22 free fermions in a polyomino of 15 squares

· · · · · · A
· · B C D E F
G H I J K L ·
M N · O · · ·

A to O are unit squares. Spinless fermions fill the lowest 22 levels λₙ of the continuum −∇² in their union, which has hard walls. Bound each level and the total energy. Is Weyl's two-term formula a bound?

Bounds are rounded outwards (lower ones down, upper ones up). Gaps and percentages come from the printed numbers.

With area 15, the Li–Yau bound on the sum is 2π×22²/15 ≥ 202.7. Cutting the region into rectangles, and freeing each side that isn't entirely wall, lowers every level. A rectangle's levels are π² times the sum of (half-waves/length)² along x and y:

piece | size | hard on | levels/π²
AF | 1×2 | right, bottom, top | (1/2)² + (1/2)² = 1/2; (1/2)² + 1 = 5/4; too high: (1/2)² + (3/2)² = 5/2
BCIJ | 2×2 | top | 0 + (1/4)² = 1/16; (1/2)² + (1/4)² = 5/16; 0 + (3/4)² = 9/16; (1/2)² + (3/4)² = 13/16; 1 + (1/4)² = 17/16; 0 + (5/4)² = 25/16; 1 + (3/4)² = 25/16; (1/2)² + (5/4)² = 29/16; too high: (3/2)² + (1/4)² = 37/16
DEKL | 2×2 | bottom, top | 0 + (1/2)² = 1/4; (1/2)² + (1/2)² = 1/2; 0 + 1 = 1; (1/2)² + 1 = 5/4; 1 + (1/2)² = 5/4; 1 + 1 = 2; too high: 0 + (3/2)² = 9/4
GHMN | 2×2 | left, bottom, top | (1/4)² + (1/2)² = 5/16; (3/4)² + (1/2)² = 13/16; (1/4)² + 1 = 17/16; (3/4)² + 1 = 25/16; (5/4)² + (1/2)² = 29/16; too high: (1/4)² + (3/2)² = 37/16
O | 1×1 | left, right, bottom | 1 + (1/2)² = 5/4; too high: 1 + (3/2)² = 13/4

Hard partitions raise every level:

piece | size | levels/π²
AF | 1×2 | 1 + (1/2)² = 5/4; 1 + 1 = 2; too high: 1 + (3/2)² = 13/4
BCDEIJKL | 4×2 | (1/4)² + (1/2)² = 5/16; (1/2)² + (1/2)² = 1/2; (3/4)² + (1/2)² = 13/16; (1/4)² + 1 = 17/16; (1/2)² + 1 = 5/4; 1 + (1/2)² = 5/4; (3/4)² + 1 = 25/16; (5/4)² + (1/2)² = 29/16; 1 + 1 = 2; (1/4)² + (3/2)² = 37/16; (1/2)² + (3/2)² = 5/2; (3/2)² + (1/2)² = 5/2; (5/4)² + 1 = 41/16; too high: (3/4)² + (3/2)² = 45/16
GHMN | 2×2 | (1/2)² + (1/2)² = 1/2; (1/2)² + 1 = 5/4; 1 + (1/2)² = 5/4; 1 + 1 = 2; (1/2)² + (3/2)² = 5/2; (3/2)² + (1/2)² = 5/2; too high: 1 + (3/2)² = 13/4
O | 1×1 | 1 + 1 = 2; too high: 1 + 2² = 5

Crouzeix–Raviart levels μₙ on triangles of diameter at most h give 1/λₙ ≤ 1/μₙ + (0.1893h)² (Liu). This proves λ₂₅ ≥ 28.6, which lets the Lehmann–Goerisch method turn 24 piecewise polynomial Ritz functions into lower bounds. Level by level, there are four lower bounds and two upper ones:

n | ≥ cut | ≥ enclosing 7×4 box | ≥ Liu | ≥ Lehmann | ≤ Ritz | ≤ partitioned
1 | 0.61 | 0.81 | 2.81 | 2.8396 | 2.8397 | 3.09
2 | 2.46 | 1.42 | 4.45 | 4.4957 | 4.4958 | 4.94
3 | 3.08 | 2.42 | 4.74 | 4.7787 | 4.7788 | 4.94
4 | 3.08 | 2.66 | 7.12 | 7.2245 | 7.2247 | 8.02
5 | 4.93 | 3.27 | 8.93 | 9.0757 | 9.0758 | 10.49
6 | 4.93 | 3.83 | 9.20 | 9.3550 | 9.3552 | 12.34
7 | 5.55 | 4.28 | 10.24 | 10.3945 | 10.3947 | 12.34
8 | 8.01 | 5.65 | 11.65 | 11.7927 | 11.7928 | 12.34
9 | 8.01 | 5.69 | 12.05 | 12.2086 | 12.2087 | 12.34
10 | 9.86 | 5.75 | 12.19 | 12.3248 | 12.3250 | 12.34
11 | 10.48 | 6.35 | 14.13 | 14.3380 | 14.3382 | 15.43
12 | 10.48 | 7.36 | 14.70 | 14.9353 | 14.9355 | 17.89
13 | 12.33 | 7.50 | 15.50 | 15.7668 | 15.7670 | 19.74
14 | 12.33 | 7.86 | 17.29 | 17.6075 | 17.6078 | 19.74
15 | 12.33 | 8.77 | 18.19 | 18.5111 | 18.5114 | 19.74
16 | 12.33 | 9.71 | 19.35 | 19.7391 | 19.7393 | 19.74
17 | 15.42 | 10.07 | 20.97 | 21.4228 | 21.4236 | 22.83
18 | 15.42 | 10.48 | 21.57 | 21.9913 | 21.9933 | 24.68
19 | 15.42 | 10.58 | 23.00 | 23.5402 | 23.5432 | 24.68
20 | 17.88 | 10.67 | 23.62 | 24.1006 | 24.1061 | 24.68
21 | 17.88 | 11.68 | 24.01 | 24.4953 | 24.5029 | 24.68
22 | 19.73 | 12.33 | 24.21 | 24.7780 | 24.7823 | 25.30

Below, bracketing sums the cut and partitioned columns, and the finer Liu row and the last row sum theirs. The other rows are separate runs. Rows with a polynomial degree use Lehmann–Goerisch and Ritz, on meshes that are plain or graded towards the re-entrant corners. Liu's totals are compared with the last upper bound.

method | size | total ≥ | total ≤ | gap/upper | time
bracketing | 5 and 4 pieces | 222 | 353 | 37% | –
Liu, h = 0.50 | 336 edges | 256.5 | – | 21% | 60 ms
Liu, h = 0.13 | 5664 edges | 319.9 | – | 1.8% | 0.7 s
degree 2 | 97 functions | no bound, as Ritz value 24 is 32.55 | 363.7 | – | 7 ms
degree 3 | 235 functions | 309 | 329 | 6.1% | 30 ms
degree 3, graded | 847 functions | 319.2 | 327.3 | 2.5% | 80 ms
degree 5, graded | 4171 functions | 325.715 | 325.742 | 0.0083% | 0.5 s

With perimeter 24, Weyl's (15λ − 24√λ)/(4π) = n − 1/2 gives 3.35, 4.74, 6.02, 7.24, 8.41, 9.55, 10.7, 11.8, 12.9, 13.9, 15.0, 16.0, 17.1, 18.1, 19.1, 20.2, 21.2, 22.2, 23.2, 24.2, 25.2, 26.2. It is over 0.6% too high for n = 1, 2, 3, 6, 7, 9, 10, 11, 12, 13, 14, 15, 16, 18, 21 and 22 and over 0.6% too low for n = 5, 17 and 19, so it bounds the levels from neither side. Its total is 336.